One electron on the bare nuclei of C₂H₅NS (SMILES SC1CN1)

The 9 nuclei of C₂H₅NS are fixed by this idealized Z-matrix, in bohr and degrees:
S1
C2 S1 3.25
C3 C2 2.85 S1 122
N4 C3 2.75 C2 59 S1 −100
H5 S1 2.55 C2 98 C3 150
H6 C2 2.05 S1 116 H5 −55
H7 C3 2.05 C2 118 N4 −105
H8 C3 2.05 C2 120 N4 105
H9 N4 1.95 C2 109 C3 −105
One nonrelativistic electron in ℝ³ has H = −½Δ − Σ Zᵢ/rᵢ in atomic units. We enclose the deepest levels of this ion, C₂H₅NS³⁹⁺.

Bounds are rounded outwards (lower ones down, upper ones up). Percentages come from the printed numbers.

Near a nucleus Z, the other 8 attract by Φ + U₁ + U₂ + …, where the multipole Uₗ has the angular mean square (Mₗrˡ)²/(2l+1), so M₁ is the field. Its 1s level should be near e = −Z²/2 − Φ. Distances are shown rounded, but all sums use them unrounded.
S1: Φ = 6/3.25 + 6/5.34 + 7/5.04 + 1/2.55 + 1/4.54 + 1/7.11 + 1/5.69 + 1/4.85 ≈ 5.495, so e ≈ −133.495. The fields, 0.57 from C2, 0.28 from N4, 0.21 from C3, 0.15 from H5 and 4 more, combine to M₁ = 1.11; M₂ = 0.233 and M₃ = 0.072.

Cutting space into disjoint balls and their exterior, with Neumann conditions, lowers every level. For a nucleus alone in a ball of radius d, the slopes of hydrogen's regular s and p solutions at Zd give floors, in units of Z²: S (d = 1) has its first two levels above −0.501×256 and −0.126×256; N (d = 0.7) has no level under −0.508×49; C (d = 0.7) has no level under −0.522×36; H (d = 0.6) has no level under −2.557. In S1's ball the others attract by at most Σ Z/(distance − 1) ≈ 6/2.25 + 6/4.34 + 7/4.04 + 1/1.55 + 1/3.54 + 1/6.11 + 1/4.69 + 1/3.85, which rounds up to 7.4. The exterior's potential is harmonic, so it is lowest on some ball's surface. For each ball, here are that attraction, the floors under its first two levels, and the floor under the potential on its surface.
ball | others | first | second | surface
S1 | 7.4 | −135.7 | −39.7 | −23.4
C2 | 14.4 | −33.2 | – | −23.0
C3 | 11.9 | −30.7 | – | −20.5
N4 | 11.5 | −36.4 | – | −21.5
H9 (the worst H) | 13.5 | −16.1 | – | −15.2
So at most one level lies under ρ = −39.7, set by S1's second level, and the ground energy is at least −135.7, against −800 for the united atom. The balls tried give no ρ a full hartree above the 1s levels of C and N, so those aren't enclosed.

With that count, Temple's lower bound lies about σ²/(−39.7 − e) under the energy of a trial function with variance σ². A plain 1s has σ² ≈ M₁²/Z² + 9M₂²/2Z⁴ + 45M₃²/Z⁶. The factor 1 + Σ Uₗ(1/(lZ²) + r/((l+1)Z)), over l ≤ L, cancels those multipoles and gains about 9M₁²/4Z⁴ + 15M₂²/2Z⁶ + 525M₃²/8Z⁸.
S1: σ² ≈ 1.11²/256 + 0.233²/14564 + 0.072²/372827 ≈ 0.0048, and with every remainder bounded it is at most 0.0048, costing 0.0048/93.8 = 5.1×10⁻⁵. Polarizing gains 4.2×10⁻⁵ + 2.4×10⁻⁸ + 7.9×10⁻¹¹, and leaves σ² ≤ 4.1×10⁻⁶, 2.8×10⁻⁸, 1.3×10⁻⁸ for L = 1, 2, 3.

Temple's and Ritz's bounds take 90 ms of interval arithmetic. The table has the level's enclosure without polarization, its widths before rounding as L grows, and the best enclosure.
level | near | L=0 | widths at L=1, 2, 3 | best | width/Φ
1 | S1 | [−133.495147, −133.495095] | 4×10⁻⁸, 3×10⁻¹⁰, 1×10⁻¹⁰ | [−133.495137711, −133.495137710] | 2×10⁻⁸%

To more digits S1's e is in [−133.4950957, −133.4950956], so level 1 lies between 4.20×10⁻⁵ and 4.22×10⁻⁵ below it. The balls' −135.7 was 1.7% too low.